Raising a lower bound a few operators at a time: 6 electrons in 5 orbitals of the formamidinium ion with its C–N3 bond stretched to 2.25 Å

The formamidinium ion (CH₅N₂⁺, SMILES NC=[NH2+], with its heavy atoms numbered from the left), with its C–N3 bond stretched from 1.30 to 2.25 Å. Bond lengths in Å: N1–C 1.30. We keep 6 electrons in 5 atom-centred combinations of RHF/cc-pVDZ orbitals, and freeze the other 18. They are 1 = pz(N1), 2 = pz(C), 3 = sp(C→N3), 4 = p(N3→C), 5 = pz(N3).

Let a_p and b_p remove an up and a down electron from orbital p, and E_pq = a_p†a_q + b_p†b_q. Then H = Σ h_pq E_pq + ½ Σ (pq|rs) (E_pq E_rs − δ_qr E_ps) is defined by these rounded integrals, with h_pq = h_qp and (pq|rs) = (qp|rs) = (rs|pq). Any others are set to zero. That can drop small repulsion integrals, apart from their mean field, which we add to h. With that and the rounding, this H is only a model of the active space. Energies are in millihartree.
h11 = −2110, h22 = −2180, h33 = −2389, h44 = −2583, h55 = −2390, h12 = −126, h15 = −1, h25 = −13, h34 = −91
(11|11) = 713, (11|22) = 351, (11|33) = 314, (11|44) = 184, (11|55) = 162, (22|22) = 626, (22|33) = 552, (22|44) = 256, (22|55) = 221, (33|33) = 665, (33|44) = 332, (33|55) = 277, (44|44) = 733, (44|55) = 617, (55|55) = 663
(12|12) = 6, (13|13) = 2, (23|23) = 53, (34|34) = 8, (45|45) = 40
(11|12) = −11, (11|15) = 2, (11|25) = −4, (11|34) = −9, (22|12) = −7, (22|25) = −8, (22|34) = −15, (33|12) = −12, (33|25) = −3, (33|34) = −9, (44|12) = −4, (44|15) = 3, (44|25) = −2, (44|34) = −19, (55|12) = −3, (55|15) = 3, (55|25) = −3, (55|34) = −18
(13|23) = −5, (23|35) = 2, (23|45) = 5, (25|34) = 2

E₀ is the lowest energy of this finite-basis H for 6 electrons with total spin 0. ⟨H⟩ is linear in the moments γ_pq = ⟨E_pq⟩ and Γ(pq|rs) = ⟨E_pq E_rs⟩ − δ_qr γ_ps, the spin-free one- and two-electron reduced density matrices (RDMs). As H is real, we can take the state to be real, with γ_pq = γ_qp and Γ(pq|rs) = Γ(rs|pq) = Γ(qp|sr). Minimizing ⟨H⟩ over all values of the moments that meet a chosen set of necessary conditions is a semidefinite program, and gives a lower bound (the variational 2-RDM method, or bootstrap).

Our operators are the excitations E_pq, the triplet excitations M_pq = √6 b_p†a_q, the singlet pairs S_pq = b_q a_p + b_p a_q, the triplet pairs T_pq = √6 a_q a_p, the hole pairs S† and T†, and c_p = √2 a_p and c†. The square roots only clear fractions. Averaging a state over all directions of its spin leaves γ and Γ unchanged, so we always do so, for trial states too. Then γ and Γ determine the averages of our operators' products. Normal ordering gives
⟨E_pq†E_rs⟩ = δ_pr γ_qs + Γ(qp|rs)
⟨M_pq†M_rs⟩ = 3δ_pr γ_qs − Γ(qp|rs) − 2Γ(qs|rp)
⟨S_pq†S_rs⟩ = Γ(pr|qs) + Γ(ps|qr)
⟨T_pq†T_rs⟩ = Γ(pr|qs) − Γ(ps|qr)
For holes, add 2δ_pq w_rs + 2δ_rs w_pq − δ_ps w_rq − δ_rq w_ps to each Γ(pq|rs), where w = δ − γ.

The N-representability conditions that we impose are:
- Sum rules, two for the number of electrons and one for the total spin: Σ γ_pp = 6, Σ_r Γ(pq|rr) = 5γ_pq and Σ_r Γ(pr|rq) = −γ_pq.
- Box bounds: 0 ≤ γ_pp ≤ 2, 0 ≤ Γ(pp|qq) ≤ 4, and any other γ is within ±1 and Γ within ±2.
- ⟨A†A⟩ ≥ 0 for each single operator A above.
- The square O†O has ⟨O†O⟩ ≥ 0 for every real combination O of the operators in a chosen basis, so that their moment matrix ⟨A†B⟩ is positive semidefinite. It has a block for each type of operator, and the constant 1 counts as type E. Complete blocks give the P (S, T), Q (S†, T†) and G (E, M) conditions.

This H is small enough to diagonalize, so we do that first. To make a trial state, we take the main kets of the exact lowest state, and optimize and round their amplitudes. This trial state, which we don't normalize, gives an upper bound. In its kets, pq creates the singlet pair a_p†b_q† + a_q†b_p†, and pp creates a_p†b_p†.
ψ = 50|11 34 55⟩ + 44|12 34 55⟩ + 41|11 33 55⟩ + 30|12 33 55⟩ + 22|11 44 55⟩ + 21|12 44 55⟩ + 15|22 34 55⟩ + 10|11 25 34⟩ + 10|11 25 44⟩ + 10|22 33 55⟩ + 9|22 44 55⟩ − 8|15 22 44⟩ − 7|15 22 34⟩ + 4|11 25 33⟩ − 4|11 33 44⟩ + 4|14 23 55⟩ − 3|12 33 44⟩ − 2|15 22 33⟩
Its energy is U ≈ −9338.778, and its correlation energy, counted from the determinant of its most occupied natural orbitals, is 76. The orbitals hold 1.39, 0.67, 1.10, 0.90 and 1.94 electrons. By the gap we mean U minus the lower bound, and by a gain or loss a rise or fall of the lower bound. We also solve with complete blocks beforehand, and use that bound and E₀ to judge our progress and decide when to stop.

We start from an empty basis, and add 36 operators by a quick search that, after each solve, takes the candidate with the highest estimated gain per operator. That gives this basis:
Block E: 1, E22, E25, E32, E43, E44, E51, E54, E55
Block M: M14, M24, M25, M34, M43, M44, M55
Block S: S11, S12, S13, S15, S22, S23, S33
Block S†: S11†, S12†, S15†, S25†, S33†, S44†, S55†
Block T: T13, T23
Block c†: all but c5†
The bound is then −9506.9.

At each step we look for single operators or small groups that would rule out the current minimizer, and shortlist them, mainly by cheap estimates that use ψ. We try each candidate by solving again, and keep the one that raises the bound most per operator. Those that we show or work through are picked afterwards: the winner, and a sample that favours large gains and violations. Choices are made before rounding, and ties or very near ties are broken arbitrarily. Gains, losses and computed bounds follow from the rounded gaps, so a very small gain or loss shows as zero. Moments, matrix entries, weights and other diagnostics are each rounded from unrounded values, so they can disagree in the last digits, or show as zero when small. Numbers are computed in floating point unless they are called proved. Proved bounds are rounded outwards, and the windows between them come from the printed numbers, as do percentages. By the minimizer we mean the optimal moments, taken near their analytic centre if they aren't unique.

In tables, O combines the new operators, and perhaps some already in the basis, so that its square has a negative average at the minimizer.

Steps 1 to 6, showing only what we keep:
step | gap | add | O | ⟨O†O⟩ | in ψ | gain
1 | 168.1 | E34 | E25 − 0.9 E34 | −1.2 | 2.1 | 70.6
2 | 97.5 | S22† | S22† + 0.8 S12† + 0.8 S25† | −3.9 | 0.08 | 21.1
3 | 76.4 | E11 | E25 + 0.9 E11 − 0.9 E44 − 0.5 E34 | −1.1 | 1.6 | 23.9
4 | 52.5 | M33 | M43 + M55 + 0.9 M33 | −1.9 | 0.24 | 11.3
5 | 41.2 | M52 | M52 − 0.7 M33 − 0.7 M43 | −4.5 | 0.17 | 10.0
6 | 31.2 | E52 | E52 + 0.6 E34 − 0.4 E55 | −0.56 | 0.25 | 4.6

The dual solution is a certificate: it writes ⟨H⟩ as the bound plus nonnegative terms, such as weighted squares. A term's slack is its value in ψ, so the slacks add up to the gap and show where the bound, or ψ, falls short. In a tight certificate, an operator's square can therefore have a large weight only if the operator nearly annihilates ψ. A certificate's split into squares isn't unique, so squares that we quote in different places can come from different splits.

Step 7. The gap is 26.58. We try 46 candidates, and show 12.
Slack in each block or other part of the certificate, leaving out any that rounds to zero: single operators 3.3, E 10.9, M 1.0, S 7.8, S† 3.0, T 0.6.
(a) The minimizer has Γ(25|44) = 0.44 (0.25 in ψ; coefficient −4 in ⟨H⟩, counting every term with this moment) and Γ(14|42) = −0.05 (−0.36 in ψ; coefficient 0 in ⟨H⟩). For A = M24, B = M54 and C = M14,
⟨A†A⟩ = 3γ44 − 2Γ(22|44) − Γ(24|42) = 1.28
⟨A†B⟩ = −Γ(24|45) − 2Γ(25|44) = −0.71, ⟨B†B⟩ = 3γ44 − 2Γ(44|55) − Γ(45|54) = 0.39
⟨A†C⟩ = −2Γ(12|44) − Γ(14|42) = −1.24, ⟨B†C⟩ = −Γ(14|45) − 2Γ(15|44) = 0.50, ⟨C†C⟩ = 3γ44 − 2Γ(11|44) − Γ(14|41) = 1.19
So O = A + 0.8B + 0.7C has ⟨O†O⟩ = −0.20, against 0.27 in ψ.
Adding M54 gains 0.00.
(b) The minimizer has Γ(23|45) = −0.28 (−0.15 in ψ; coefficient 10 in ⟨H⟩) and Γ(12|51) = −0.52 (−0.32 in ψ; coefficient 0 in ⟨H⟩). For A = M52, B = M43, C = M44 and D = M11,
⟨A†A⟩ = 3γ22 − 2Γ(22|55) − Γ(25|52) = 0.19
⟨A†B⟩ = −2Γ(23|45) − Γ(25|43) = 0.08, ⟨B†B⟩ = 3γ33 − 2Γ(33|44) − Γ(34|43) = 1.10
⟨A†C⟩ = −2Γ(24|45) − Γ(25|44) = −0.10, ⟨B†C⟩ = 3γ34 − 3Γ(34|44) = 1.39, ⟨C†C⟩ = 3γ44 − 3Γ(44|44) = 2.06
⟨A†D⟩ = −Γ(11|25) − 2Γ(12|51) = 0.46, ⟨B†D⟩ = −Γ(11|34) − 2Γ(13|41) = −0.05, ⟨C†D⟩ = −Γ(11|44) − 2Γ(14|41) = 0.60, ⟨D†D⟩ = 3γ11 − 3Γ(11|11) = 1.66
So O = A − 0.9B + 0.7C − 0.5D has ⟨O†O⟩ = −0.46, against 0.20 in ψ.
Adding M11 gains 4.56.
Gains from other candidates: E15 → 1.78; E21 → 0.31; E23 → 1.53; M13 and M23 → 0.00; M22 → 4.56; S44 → 0.03; S13† and S23† → 4.03; T24 → 0.00; T12† and T25† → 0.13; T14† and T24† → 1.34.
We keep M11, which flips the spin in pz(N1). The new certificate has M11 in the square of M33 − 0.61 M34 + 0.61 M43 + 0.32 M11 + …, with weight 23.

Step 8. The gap is 22.02. We try 39 candidates, and show 7.
Terms with most slack, taking at most one from each block: the square of E44 + 0.92 E55 + 0.32 E11 − 3.15 + … with weight 342 has 5; the square of S23 − 0.26 S13 with weight 25 has 3.1; the square of M33 − 0.65 M34 + 0.62 M43 + 0.48 M55 + … with weight 24 has 2.3.
(a) The minimizer has Γ(12|34) = 0 (0.80 in ψ; coefficient 0 in ⟨H⟩) and Γ(22|34) = 0.84 (0.58 in ψ; coefficient −30 in ⟨H⟩). For A = E22, B = E21 and C = E34,
⟨A†A⟩ = γ22 + Γ(22|22) = 0.87
⟨A†B⟩ = γ12 + Γ(12|22) = 1.06, ⟨B†B⟩ = γ11 + Γ(12|21) = 1.79
⟨A†C⟩ = Γ(22|34) = 0.84, ⟨B†C⟩ = Γ(12|34) = 0, ⟨C†C⟩ = γ44 + Γ(34|43) = 1.62
So O = A − 0.6B − 0.5C has ⟨O†O⟩ = −0.19, against 0.46 in ψ.
Adding E21 gains 0.48.
(b) The minimizer has Γ(12|34) = 0 (0.80 in ψ; coefficient 0 in ⟨H⟩) and Γ(13|41) = −0.29 (−0.61 in ψ; coefficient 0 in ⟨H⟩). For A = M12, B = M43, C = M33 and D = M11,
⟨A†A⟩ = 3γ22 − 2Γ(11|22) − Γ(12|21) = 0.27
⟨A†B⟩ = −Γ(12|34) − 2Γ(14|32) = 0, ⟨B†B⟩ = 3γ33 − 2Γ(33|44) − Γ(34|43) = 1.12
⟨A†C⟩ = −Γ(12|33) − 2Γ(13|32) = 0.43, ⟨B†C⟩ = −3Γ(33|34) = −1.34, ⟨C†C⟩ = 3γ33 − 3Γ(33|33) = 2.11
⟨A†D⟩ = 3γ12 − 3Γ(11|12) = 0.53, ⟨B†D⟩ = −Γ(11|34) − 2Γ(13|41) = −0.29, ⟨C†D⟩ = −Γ(11|33) − 2Γ(13|31) = −0.49, ⟨D†D⟩ = 3γ11 − 3Γ(11|11) = 1.63
So O = A − 0.8B − 0.7C − 0.6D has ⟨O†O⟩ = −0.82, against 0.18 in ψ.
Adding M12 gains 2.56.
Gains from other candidates: E15 → 1.47; S13† and S23† → 1.99; S34† → 0.00; T24 → 0.56; T13† and T14† → 1.48.
We keep M12, which moves an electron from pz(C) to pz(N1) and flips its spin. To see why M12 and M11 go together, note that M12|22 34 55⟩ = M11|12 34 55⟩. These kets have amplitudes 15 and 44 in ψ, so they cancel in M12 − 0.34 M11. Its square averages to 0.068 in ψ, against 0.26 for M12 alone. The new certificate has M12 in the square of M12 − 0.62 M55 − 0.58 M33 − 0.4 M11 + …, with weight 23, and its cross terms with M12 supply −55 of the coefficient −252 of γ12 in ⟨H⟩.

Step 9. The gap is 19.46. We try 35 candidates, and show 8.
(a) The minimizer has Γ(15|43) = −0.46 (−0.20 in ψ; coefficient 0 in ⟨H⟩) and γ55 = 1.87 (1.94 in ψ). For A = E15, B = E51, C = E25 and D = E43,
⟨A†A⟩ = γ55 + Γ(15|51) = 0.631
⟨A†B⟩ = Γ(15|15) = 0.005, ⟨B†B⟩ = γ11 + Γ(15|51) = 0.146
⟨A†C⟩ = Γ(15|52) = −0.898, ⟨B†C⟩ = Γ(15|25) = −0.017, ⟨C†C⟩ = γ55 + Γ(25|52) = 1.354
⟨A†D⟩ = Γ(15|34) = −0.208, ⟨B†D⟩ = Γ(15|43) = −0.458, ⟨C†D⟩ = Γ(25|34) = 0.040, ⟨D†D⟩ = γ33 + Γ(34|43) = 1.77
So O = A + B + 0.7C + 0.4D has ⟨O†O⟩ = −0.058, against 0.28 in ψ.
Adding E15 gains 1.51.
(b) The minimizer has Γ(14|32) = 0.11 (−0.37 in ψ; coefficient 0 in ⟨H⟩) and Γ(13|41) = −0.30 (−0.61 in ψ; coefficient 0 in ⟨H⟩). For A = M11, B = M21 and C = M34,
⟨A†A⟩ = 3γ11 − 3Γ(11|11) = 1.66
⟨A†B⟩ = −3Γ(11|12) = −1.93, ⟨B†B⟩ = 3γ11 − 2Γ(11|22) − Γ(12|21) = 2.30
⟨A†C⟩ = −Γ(11|34) − 2Γ(13|41) = −0.30, ⟨B†C⟩ = −Γ(12|34) − 2Γ(14|32) = −0.27, ⟨C†C⟩ = 3γ44 − 2Γ(33|44) − Γ(34|43) = 0.67
So O = A + 0.9B + 0.6C has ⟨O†O⟩ = −0.36, against 0.19 in ψ.
Adding M21 gains 1.11.
Gains from other candidates: E21 → 0.03; E23 → 0.55; E42 → 1.07; S24 → 0.00; T24 → 0.61; T13† and T14† → 1.34.
We keep E15, which moves an electron from pz(N3) to pz(N1). The operator E15 + 0.7 E25 puts an electron into the bonding combination of pz(N1) and pz(C), φ1 + 0.7φ2 (where φ_p is orbital p), which already holds 1.95 electrons. So its square averages to only 0.079 in ψ, against 0.63 for E15 alone. The new certificate has E15 in the square of E11 + 0.55 E15 + 0.25 E25 − 2.19 + …, with weight 24.

Step 10. The gap is 17.95. We try 36 candidates, and show 10.
(a) The minimizer has Γ(12|43) = −0.01 (0.70 in ψ; coefficient 0 in ⟨H⟩) and Γ(23|42) = −0.49 (−0.29 in ψ; coefficient 0 in ⟨H⟩). For A = T24, B = T23 and C = T14,
⟨A†A⟩ = Γ(22|44) − Γ(24|42) = 0.91
⟨A†B⟩ = Γ(22|34) − Γ(23|42) = 1.24, ⟨B†B⟩ = Γ(22|33) − Γ(23|32) = 1.25
⟨A†C⟩ = Γ(12|44) − Γ(14|42) = 1.10, ⟨B†C⟩ = Γ(12|43) − Γ(13|42) = 0.01, ⟨C†C⟩ = Γ(11|44) − Γ(14|41) = 2.04
So O = A − 0.7B − 0.4C has ⟨O†O⟩ = −0.76, against 0.23 in ψ.
Adding T14 and T24 gains 0.18, and separately they gain 0.00 and 0.18.
(b) The minimizer has Γ(13|41) = −0.37 (−0.61 in ψ; coefficient 0 in ⟨H⟩) and Γ(14|32) = 0.11 (−0.37 in ψ; coefficient 0 in ⟨H⟩). For A = M11, B = M34, C = M21 and D = M43,
⟨A†A⟩ = 3γ11 − 3Γ(11|11) = 1.68
⟨A†B⟩ = −Γ(11|34) − 2Γ(13|41) = −0.25, ⟨B†B⟩ = 3γ44 − 2Γ(33|44) − Γ(34|43) = 0.61
⟨A†C⟩ = −3Γ(11|12) = −1.95, ⟨B†C⟩ = −Γ(12|34) − 2Γ(14|32) = −0.27, ⟨C†C⟩ = 3γ11 − 2Γ(11|22) − Γ(12|21) = 2.30
⟨A†D⟩ = −Γ(11|34) − 2Γ(13|41) = −0.25, ⟨B†D⟩ = −3Γ(34|34) = −0.70, ⟨C†D⟩ = −Γ(12|43) − 2Γ(13|42) = 0.07, ⟨D†D⟩ = 3γ33 − 2Γ(33|44) − Γ(34|43) = 1.16
So O = A + 0.9B + 0.8C + 0.6D has ⟨O†O⟩ = −0.88, against 0.069 in ψ.
Adding M21 gains 1.03.
Gains from other candidates: E23 → 0.50; E42 → 0.57; M15 → 0.01; S34 → 0.00; S44 → 0.12; S34† → 0.11; T24 → 0.18; T13† and T14† → 0.51.
We keep M21, which moves an electron from pz(N1) to pz(C) and flips its spin. The operator M21 + 1.5 M11 puts an electron into the bonding combination of pz(C) and pz(N1), φ2 + 1.5φ1, which already holds 1.95 electrons. So its square averages to only 0.17 in ψ, against 2.4 for M21 alone. The new certificate has M21 in the square of M11 − 0.84 M12 + 0.72 M33 + 0.56 M21 + …, with weight 26, and its cross terms with M21 supply −21 of the coefficient −24 of Γ(12|33) in ⟨H⟩.

Step 11. The gap is 16.92. We try 33 candidates, and show 12.
Slack by part: single operators 1.0, E 9.0, M 1.9, S 3.4, S† 1.6.
(a) The minimizer has Γ(12|43) = −0.03 (0.70 in ψ; coefficient 0 in ⟨H⟩) and Γ(12|34) = 0.03 (0.80 in ψ; coefficient 0 in ⟨H⟩). For A = M13, B = M14, C = M23 and D = M24,
⟨A†A⟩ = 3γ33 − 2Γ(11|33) − Γ(13|31) = 0.80
⟨A†B⟩ = 3γ34 − 2Γ(11|34) − Γ(13|41) = 1.03, ⟨B†B⟩ = 3γ44 − 2Γ(11|44) − Γ(14|41) = 1.00
⟨A†C⟩ = −2Γ(12|33) − Γ(13|32) = −1.35, ⟨B†C⟩ = −2Γ(12|34) − Γ(14|32) = −0.11, ⟨C†C⟩ = 3γ33 − 2Γ(22|33) − Γ(23|32) = 2.40
⟨A†D⟩ = −2Γ(12|43) − Γ(13|42) = 0.10, ⟨B†D⟩ = −2Γ(12|44) − Γ(14|42) = −1.07, ⟨C†D⟩ = 3γ34 − 2Γ(22|34) − Γ(23|42) = 1.37, ⟨D†D⟩ = 3γ44 − 2Γ(22|44) − Γ(24|42) = 1.52
So O = A − 0.9B + 0.7C − 0.7D has ⟨O†O⟩ = −2.9, against 0.04 in ψ.
Adding M13 and M23 gains 0.60, and separately they gain 0.60 and 0.00.
(b) The minimizer has Γ(23|54) = −0.126 (0.01 in ψ; coefficient 10 in ⟨H⟩), Γ(23|32) = −0.51 (−0.40 in ψ; coefficient 53 in ⟨H⟩), γ22 = 0.72, γ33 = 1.09, γ44 = 0.932, Γ(23|23) = −0.07, Γ(23|45) = −0.19 and Γ(45|54) = −0.856. For O = E54 + 0.5 E32 + 0.4 E23,
⟨O†O⟩ = [γ44 + Γ(45|54)] + 0.25[γ22 + Γ(23|32)] + 0.16[γ33 + Γ(23|32)] + Γ(23|54) + 0.8Γ(23|45) + 0.4Γ(23|23) = 0.076 + 0.053 + 0.093 − 0.126 − 0.152 − 0.028 = −0.084, against 0.10 in ψ.
Adding E23 gains 0.72.
Gains from other candidates: E21 → 0.23; M13 → 0.60; M23 → 0.00; M51 → 0.00; S14 and S24 → 0.70; S24 → 0.68; S25 → 0.35; S13† and S14† → 0.51; T14 → 0.00; T13† and T14† → 0.81.
We keep E23, which moves an electron from sp(C→N3) to pz(C). Note that E54|11 25 44⟩ = −E23|11 34 55⟩. These kets have amplitudes 10 and 50 in ψ, so they cancel in E54 + 0.2 E23. Its square averages to 0.0048 in ψ, against 0.037 for E54 alone. The new certificate has E23 in the square of E54 + 0.43 E32 + 0.31 E23, with weight 12, and its cross terms with E23 supply 7.2 of the coefficient 10 of Γ(23|45) in ⟨H⟩.

Step 12. The gap is 16.20. We try 32 candidates.
The off-diagonal moments that lower the minimizer's energy most, relative to ψ, are Γ(23|32) = −0.51 (−0.40 in ψ; coefficient 53 in ⟨H⟩), Γ(22|34) = 0.76 (0.58 in ψ; coefficient −30 in ⟨H⟩), Γ(23|23) = −0.06 (0.00 in ψ; coefficient 53 in ⟨H⟩) and γ25 = 0.31 (0.24 in ψ; coefficient −26 in ⟨H⟩).
As a check, we then solve for each operator not yet in block E, with these gains: E12 → 0.22; E13 → 0.00; E14 → 0.00; E21 → 0.18; E24 → 0.00; E31 → 0.00; E33 → 0.00; E35 → 0.00; E41 → 0.00; E42 → 0.34; E45 → 0.27; E53 → 0.04.
And for each not yet in block M: M13 → 0.72; M15 → 0.04; M22 → 0.00; M23 → 0.00; M31 → 0.00; M32 → 0.00; M35 → 0.00; M41 → 0.00; M42 → 0.00; M45 → 0.00; M51 → 0.00; M53 → 0.00; M54 → 0.00.
And for each not yet in block S: S14 → 0.00; S24 → 0.71; S25 → 0.28; S34 → 0.00; S35 → 0.00; S44 → 0.05; S45 → 0.00; S55 → 0.04.
And for each not yet in block T: T12 → 0.00; T14 → 0.00; T15 → 0.00; T24 → 0.21; T25 → 0.00; T34 → 0.00; T35 → 0.00; T45 → 0.00.
The best of these is also the best of our candidates. We keep M13, which moves an electron from sp(C→N3) to pz(N1) and flips its spin. The operator M13 − 1.1 M14 takes an electron from the antibonding combination of sp(C→N3) and p(N3→C), φ3 − 1.1φ4, which holds only 0.12 electrons. So its square averages to only 0.24 in ψ, against 0.93 for M13 alone. The new certificate has M13 in the square of M13 − 0.9 M14, with weight 4.0.

Step 13. The gap is 15.48. We try 38 candidates, and show 6.
Terms with most slack: the square of E44 + 0.89 E55 − 0.27 E43 − 2.97 + … with weight 343 has 4.8; the square of S12 − 0.86 S22 − 0.58 S11 − 0.24 S33 + … with weight 32 has 1.8; the square of S11† − 0.87 S22† − 0.63 S12† − 0.6 S55† + … with weight 35 has 1.0.
add | O | ⟨O†O⟩ | in ψ | gain
M15 | M34 − 0.8 M15 − 0.5 M33 − 0.4 M25 | −0.24 | 0.24 | 0.10
M23 | M13 − 0.6 M14 + 0.5 M23 | −0.59 | 0.22 | 0.00
M53 | M53 − 0.6 M14 − 0.4 M24 | −0.11 | 0.084 | 0.00
S25 | S22 − 0.4 S12 − 0.3 S25 + 0.2 S33 | −0.018 | 0.055 | 0.50
S34† | S55† + 0.8 S44† + 0.5 S34† | −0.17 | 0.006 | 0.63
T13†, T14† | T13† + 0.8 T14† | −0.061 | 0.18 | 0.15
We keep S34†, which puts a singlet pair into sp(C→N3) and p(N3→C). The operator S34† + 0.9 S44† puts an electron into the bonding combination of sp(C→N3) and p(N3→C), φ3 + 0.9φ4, which already holds 1.88 electrons. So its square averages to only 0.17 in ψ, against 1.4 for S34† alone. The new certificate has S34† in the square of S33† + 0.88 S34† + 0.52 S44†, with weight 7.3, and its cross terms with S34† supply −39 of the coefficient −182 of γ34 in ⟨H⟩.

Step 14. The gap is 14.85. We try 36 candidates, and show 6.
add | O | ⟨O†O⟩ | in ψ | gain
E35 | E54 + 0.4 E32 + 0.3 E23 − 0.2 E35 | −0.024 | 0.052 | 0.30
E41 | E54 + 0.3 E23 + 0.3 E32 + 0.1 E41 | −0.0055 | 0.023 | 0.00
E45 | E54 + 0.4 E32 + 0.3 E23 + 0.1 E45 | −0.018 | 0.049 | 0.24
M41 | M13 − 0.9 M14 + 0.1 M41 | −0.016 | 0.23 | 0.04
S25 | S22 − 0.4 S12 − 0.3 S25 + 0.2 S33 | −0.022 | 0.055 | 0.53
T24 | T23 − 0.8 T24 − 0.6 T13 | −0.66 | 0.50 | 0.00
We keep S25, which takes a singlet pair from pz(C) and pz(N3).

Step 15. The gap is 14.32. We try 43 candidates, and show 4.
Gains from some candidates: E12 → 0.28; E35 → 0.19; S34 → 0.12; T24 → 0.00.
A larger group can help where its members can't. So when progress is slow, we may also add many of a block's operators at once, and repeatedly drop those that the certificate needs least. Of the groups along the way that are small enough for one step (never over 14) and keep over 15% of the gain that the pruning starts with, we take the one that gains most per operator. Blocks that are hardly violated or lack fewer than four operators are left out. A dash means that the operators added gain too little to be worth pruning, or that pruning left no such group.
block | lowest eigenvalue if complete | missing operators | gain from all | group left by pruning | its gain | per operator
E | −0.31 | 12 | 4.24 | E12, E13, E21, E24, E31, E33, E41, E42, E45, E53 | 3.55 | 0.36
M | −0.57 | 12 | 0.98 | M15, M22, M23, M31, M32, M35, M41, M42, M45, M51, M53, M54 | 0.98 | 0.082
S | −0.28 | 7 | 1.04 | S14, S24, S34, S35, S44, S45, S55 | 1.04 | 0.15
S† | −0.23 | 6 | 1.02 | S13†, S14†, S23†, S24†, S35†, S45† | 1.02 | 0.17
T | −0.49 | 8 | 0.00 | – | – | –
T† | −0.66 | 10 | 0.56 | – | – | –
We keep E12, E13, E21, E24, E31, E33, E41, E42, E45 and E53.

Step 16. The gap is 10.77. We try 23 candidates, and show 10.
Terms with most slack: the square of E33 + 0.99 E22 + 0.74 E11 − 2.69 + … with weight 230 has 3.9; the square of S12 − 0.96 S22 − 0.54 S11 − 0.2 S33 + … with weight 25 has 1.0.
(a) The minimizer has Γ(44|55) = 1.66 (1.73 in ψ). For A = S45† and B = S24†,
⟨A†A⟩ = 2 − γ44 − γ55 + Γ(44|55) + Γ(45|54) = 0
⟨A†B⟩ = −γ25 + Γ(24|45) + Γ(25|44) = −0.12, ⟨B†B⟩ = 2 − γ22 − γ44 + Γ(22|44) + Γ(24|42) = 0.88
So O = A + 0.1B has ⟨O†O⟩ = −0.015, against 0.0034 in ψ.
Adding S24† and S45† gains 0.73, though neither helps alone.
(b) The minimizer has Γ(23|32) = −0.47 (−0.40 in ψ; coefficient 53 in ⟨H⟩). For A = S23, B = S24 and C = S13,
⟨A†A⟩ = Γ(22|33) + Γ(23|32) = 0.224
⟨A†B⟩ = Γ(22|34) + Γ(23|42) = 0.314, ⟨B†B⟩ = Γ(22|44) + Γ(24|42) = 0.48
⟨A†C⟩ = Γ(12|33) + Γ(13|32) = 0.427, ⟨B†C⟩ = Γ(12|34) + Γ(14|32) = 0.43, ⟨C†C⟩ = Γ(11|33) + Γ(13|31) = 0.89
So O = A − 0.4B − 0.3C has ⟨O†O⟩ = −0.023, against 0.029 in ψ.
Adding S24 gains 0.16.
Gains from other candidates: E14 → 0.37; E35 → 0.34; M23 → 0.25; M23 and M53 → 0.62; M42 → 0.01; S14 and S24 → 0.23; S34 → 0.01; T12† and T25† → 0.10.
We keep E14, which moves an electron from p(N3→C) to pz(N1). The operator E14 − 0.9 E13 takes an electron from the antibonding combination of p(N3→C) and sp(C→N3), φ4 − 0.9φ3, which holds only 0.12 electrons. So its square averages to only 0.073 in ψ, against 0.23 for E14 alone. The new certificate has E14 in the square of E14 − 0.35 E41 − 0.31 E13 + 0.3 E24 + …, with weight 14.

With 25 operators added, the bound is −9349.18 and the gap is 10.40. We stop here to keep the program small.

Gains from completing one block: E → 0.32; M → 1.17; S → 0.67; S† → 1.61; T → 0.00; T† → 1.29.
Completing every block, which gives all of P, Q and G, would leave a gap of 7.01. Adding the T1 and T2 conditions as well, ⟨O†O + OO†⟩ ≥ 0 for every cubic O, would leave 1.167.

To see which of the first 15 choices still matter, we take each out of the final basis in turn:
operators | gain when added | loss if removed now
E34 | 70.6 | 51.5
S22† | 21.1 | 0.49
E11 | 23.9 | 0.00
M33 | 11.3 | 0.07
M52 | 10.0 | 0.48
E52 | 4.6 | 2.97
M11 | 4.56 | 0.08
M12 | 2.56 | 0.09
E15 | 1.51 | 0.47
M21 | 1.03 | 0.13
E23 | 0.72 | 1.25
M13 | 0.72 | 0.00
S34† | 0.63 | 0.27
S25 | 0.53 | 0.13
E12, E13, E21, E24, E31, E33, E41, E42, E45, E53 | 3.55 | 3.92

Call an orbital full if it holds over 1.5 electrons in ψ, empty if under 0.5, and otherwise half-full. This is what the bound loses when a whole class of operators is taken out of the basis, leaving aside the constant and any linear operators:
block | takes electrons from | puts them into | operators | loss
E | half-full | half-full | 16 | 380
E | full | half-full | 3 | 4.06
E | half-full | full | 4 | 8.77
E | full | full | 1 | 0.00
M | half-full | half-full | 10 | 13.69
M | full | half-full | 1 | 0.06
M | half-full | full | 1 | 0.48
M | full | full | 1 | 0.12
S | half-full, half-full | – | 6 | 1.79
S | full, half-full | – | 2 | 0.13
S† | – | half-full, half-full | 6 | 18.84
S† | – | full, half-full | 2 | 1.20
S† | – | full, full | 1 | 9.24
T | half-full, half-full | – | 2 | 0.00

The sum-of-squares certificate for the conditions that we chose, rounded to rational numbers and verified in exact arithmetic, proves E₀ ≥ −9349.18. These are some of its main squares:
weight | operator | slack
253 | E33 + 0.96 E22 + 0.63 E11 − 2.46 + … | 3.4
57 | E11 − 0.6 E12 − 0.31 E44 − 0.91 + … | 0.5
30 | S12† + 0.81 S22† − 0.2 S25† − 0.1 S15† + … | 0.1
26 | S12 − 0.89 S22 − 0.56 S11 − 0.2 S33 + … | 1.1
12 | M34 − 0.83 M43 + 0.78 M44 − 0.3 M33 + … | 0.3
11 | M11 + 0.8 M21 + 0.33 M44 + 0.28 M33 + … | 0.2

With the trial state, we have proved −9349.18 ≤ E₀ ≤ −9338.77, a window of 10.41, or 14% of ψ's correlation energy. Our earlier diagonalization gave E₀ ≈ −9339.75, so the lower bound is off by 9.43 and the upper by 0.98.